Casimir bounds for Mn₁₆ as a tube of 4 stacked squares

Sites 1, 4, 13, 16 are Mn⁴⁺ (s = 3/2); sites 2, 3, 5…12, 14, 15 are Mn³⁺ (s = 2). H = Σ J Sᵢ·Sⱼ over 28 bonds (model values, cm⁻¹):
J = 60 on 1–2, 3–4, 13–14, 15–16
J = 12 on 2–3, 5–6, 5–8, 6–7, 7–8, 9–10, 9–12, 10–11, 11–12, 14–15
J = 10 on 1–4, 2–6, 3–7, 5–9, 6–10, 7–11, 8–12, 10–14, 11–15, 13–16
J = −10 on 1–5, 4–8, 9–13, 12–16
Bound E₀, the lowest of its 6.2×10¹⁰ energies, by splitting H into solvable pieces.

Bounds are rounded outwards (lower ones down, upper ones up). Gaps, the slack and its shares come from the printed numbers.

If H is a sum of pieces, E₀ is at least the sum of their lowest eigenvalues. S(A) sums the spins on the sites A, so S(A)² = Σ s(s+1) + 2Σ Sᵢ·Sⱼ. Two such spins of sizes a and b, coupled to c (written a ⊗ b → c), have S(A)·S(B) = [c(c+1) − a(a+1) − b(b+1)]/2. Images are under the 4 symmetries generated by (1 4)(2 3)(5 8)(6 7)(9 12)(10 11)(13 16)(14 15) and (1 13)(2 14)(3 15)(4 16)(5 9)(6 10)(7 11)(8 12).

Minimizing each bond, E₀ ≥ −4×60×(3/2)×(2 + 1) − 2×10×(3/2)×(3/2 + 1) − 4×10×(3/2)×2 − 10×12×2×(2 + 1) − 8×10×2×(2 + 1) = −2475. That would need S₆·S(2,5,7,10) = −4×6 = −24, below its minimum −18.

A star is a site with some of its neighbours. A linear program shares the couplings among stars:
  5 S₆·S(2,5,7,10) ≥ −5×2×(8 + 1) = −90; likewise S₇·S(3,6,8,11), S₁₀·S(6,9,11,14) and S₁₁·S(7,10,12,15)
  5 S₂·S(1,3,6) ≥ −5×2×(11/2 + 1) = −65; likewise S₃·S(2,4,7), S₁₄·S(10,13,15) and S₁₅·S(11,14,16)
  5 S₅·S(6,8,9) ≥ −5×2×(6 + 1) = −70; likewise S₈·S(5,7,12), S₉·S(5,10,12) and S₁₂·S(8,9,11)
  5 S₁·S(2,4) ≥ −5×(3/2)×(7/2 + 1) = −33.75; likewise S₄·S(1,3), S₁₃·S(14,16) and S₁₆·S(13,15)
  S₂·S(1,3) ≥ −2×(7/2 + 1) = −9; likewise S₃·S(2,4), S₁₄·S(13,15) and S₁₅·S(14,16)
  S₅·S(6,8) ≥ −2×(4 + 1) = −10; likewise S₈·S(5,7), S₉·S(10,12) and S₁₂·S(9,11)
  S₆·S(5,7) ≥ −2×(4 + 1) = −10; likewise S₇·S(6,8), S₁₀·S(9,11) and S₁₁·S(10,12)
  49 S₁·S₂ ≥ −49×(3/2)×(2 + 1) = −220.5; likewise S₃·S₄, S₁₃·S₁₄ and S₁₅·S₁₆
  −10 S₁·S₅ ≥ −10×(3/2)×2 = −30; likewise S₄·S₈, S₉·S₁₃ and S₁₂·S₁₆
Pairs in several pieces get their full J: 49 + 2×5 + 1 = 60 on 1–2; 2×5 = 10 on 1–4, 2–6, 5–9, 6–10; 2×5 + 2×1 = 12 on 2–3, 5–6, 5–8, 6–7 (and pairs equivalent by symmetry). So E₀ ≥ −4×90 − 4×65 − 4×70 − 4×33.75 − 4×9 − 4×10 − 4×10 − 4×220.5 − 4×30 = −2153. Bicliques such as S(1,3)·S(2,4) gain nothing.

S(A)², S(B)² and S(A)·S(B) commute, so mixed pieces are solvable too, bonded or not:
  6 S(1,2)·S(3,6) + 23.5 S(1,2)² is least at 1/2 ⊗ 4 → 7/2: 6×(−2.5) + 23.5×0.75 = 2.625 [4 images]
  5 S₆·S(5,7,10) ≥ −5×2×(6 + 1) = −70; likewise S₇·S(6,8,11), S₁₀·S(6,9,11) and S₁₁·S(7,10,12)
  5 S₁·S(2,4) − 3 S(2,4)² is least at 3/2 ⊗ 7/2 → 2: 5×(−6.75) − 3×15.75 = −81 [4 images]
  −10 S₁·S(5,6) + 3.5 S(5,6)² is least at 3/2 ⊗ 2 → 7/2: −10×3 + 3.5×6 = −9 [4 images]
  5 S₅·S(8,9) ≥ −5×2×(4 + 1) = −50; likewise S₈·S(5,12), S₉·S(5,12) and S₁₂·S(8,9)
  4 S₆·S(1,2) + 4 S(1,2)² is least at 2 ⊗ 3/2 → 1/2: 4×(−4.5) + 4×3.75 = −3 [4 images]
  2 S₅·S₈ ≥ −2×2×(2 + 1) = −12; likewise S₉·S₁₂
  2 S₆·S₇ ≥ −2×2×(2 + 1) = −12; likewise S₁₀·S₁₁
Pairs in several pieces get their full J: 47 + 8 + 5 = 60 on 1–2; 6 − 6 = 0 on 1–3; 2×5 = 10 on 1–4, 5–9, 6–10; 6 + 4 − 10 = 0 on 1–6; 2×6 = 12 on 2–3; 6 + 4 = 10 on 2–6; 7 + 5 = 12 on 5–6; 2×5 + 2 = 12 on 5–8, 6–7 (and pairs equivalent by symmetry). Subtract the squares' s(s+1) terms, 98×3.75 + 126×6 = 1123.5. So E₀ ≥ 4×2.625 − 4×70 − 4×81 − 4×9 − 4×50 − 4×3 − 2×12 − 2×12 − 1123.5 = −2013.

Any state's mean energy bounds E₀ from above. A collinear state with 2, 4, 5, 7, 10, 12, 13, 15 down frustrates 1–5, 4–8, 9–13, 12–16 and gives −4×180 − 10×48 − 8×40 − 2×22.5 + 4×30 = −1445. In a coupled state Sᵢ acts as gᵢS(A) (projection theorem), with g = 1 at first. Joining A to B adds the energy K times the product S(A)·S(B), where K = Σ J gᵢgⱼ over the bonds between them:
  Align S(5,7,12) to 6: g = 1/3.
  Align S(6,9,11) to 6: g = 1/3.
  S₁₃ with S₁₄, 3/2 ⊗ 2 → 1/2: product (0.75 − 3.75 − 6)/2 = −4.5, K = 60, energy −270; g scales by (3.75 − 4.5)/0.75 = −1 and 2.
  S₁ with S₂, 3/2 ⊗ 2 → 1/2: product (0.75 − 3.75 − 6)/2 = −4.5, K = 60, energy −270; g scales by (3.75 − 4.5)/0.75 = −1 and 2.
  S(1,2) with S₃, 1/2 ⊗ 2 → 3/2: product (3.75 − 0.75 − 6)/2 = −1.5, K = 12×2 = 24, energy −36; g scales by (0.75 − 1.5)/3.75 = −1/5 and 6/5.
  S₁₅ with S₁₆, 2 ⊗ 3/2 → 1/2: product (0.75 − 6 − 3.75)/2 = −4.5, K = 60, energy −270; g scales by (6 − 4.5)/0.75 = 2 and −1.
  S(5,7,12) with S₈, 6 ⊗ 2 → 4: product (20 − 42 − 6)/2 = −14, K = 2×12×(1/3) + 10×(1/3) = 34/3, energy −476/3; g scales by (42 − 14)/20 = 7/5 and −2/5.
  S(1,2,3) with S₄, 3/2 ⊗ 3/2 → 0: product (0 − 3.75 − 3.75)/2 = −3.75, K = 10×(1/5) + 60×(6/5) = 74, energy −277.5.
  S(5,7,8,12) with S₁₀, 4 ⊗ 2 → 6: product (42 − 20 − 6)/2 = 8, K = 0, energy 0; g scales by (20 + 8)/42 = 2/3 and 1/3.
  S(5,7,8,10,12) with S(6,9,11), 6 ⊗ 6 → 0: product (0 − 42 − 42)/2 = −42, K = 4×12×(14/45)×(1/3) + 2×10×(14/45)×(1/3) + 10×(1/3)×(1/3) + 2×12×(1/3)×(1/3) = 1462/135, energy −20468/45.
  S(13,14) with S(15,16), 1/2 ⊗ 1/2 → 0: product (0 − 0.75 − 0.75)/2 = −0.75, K = 10×(−1)×(−1) + 12×2×2 = 58, energy −43.5.
So E₀ ≤ −3×270 − 36 − 476/3 − 277.5 − 20468/45 − 43.5 = −80123/45, with S = 0.

method | certified E₀ | relative gap to −1854.1
28 bonds | ≥ −2475.0 | 33%
+ 120 stars | ≥ −2153.0 | 16%
+ 16 bicliques | ≥ −2153.0 | 16%
28 pieces as above | ≥ −2013.0 | 8.6%
best mixed pieces found on pairs, ≤ 6 connected sites, stars or bicliques (1 s) | ≥ −1981.2 | 6.9%
SDP, ⟨O†O⟩ ≥ 0 for O linear in the spins (36 moments, <0.1 s) | ≥ −2276.1 | 23%
SDP, O quadratic (1920 moments, 6 s) | ≥ −1866.5 | 0.67%
collinear | ≤ −1445.0 | 22%
coupled | ≤ −1780.5 | 4.0%
matrix-product state (80 multiplets kept, S = 0, 3 s) | ≤ −1854.1 | 0

Uncertified ⟨Sᵢ·Sⱼ⟩, averaged over images, in the matrix-product state (coupled state in brackets): −4.36 (−4.50) on 1–2, −1.72 (−0.75) on 1–4, −0.47 (0.00) on 1–5, −3.60 (−3.00) on 2–3, −2.46 (0.00) on 2–6, −4.28 (−4.51) on 5–6, −4.74 (−4.51) on 5–8, −4.52 (−4.51) on 5–9, −4.58 (−4.51) on 6–7, −4.31 (−4.51) on 6–10. The last split's slack, −1854.1 + 2013 = 158.9, divides among its pieces by how far their means in that state (from unrounded correlations) exceed their minima:
piece | mean | minimum | share with images
−10 S₁·S(5,6) + 3.5 S(5,6)² | 2.9 | −9 | 30%
5 S₁·S(2,4) − 3 S(2,4)² | −73.3 | −81 | 19%
6 S(1,2)·S(3,6) + 23.5 S(1,2)² | 9.5 | 2.625 | 17%
5 S₆·S(5,7,10) | −65.9 | −70 | 10%
5 S₅·S(8,9) | −46.3 | −50 | 9%
4 S₆·S(1,2) + 4 S(1,2)² | −0.3 | −3 | 7%
2 S₆·S₇ | −9.2 | −12 | 4%
2 S₅·S₈ | −9.5 | −12 | 3%
Rounding makes the shares total 99%.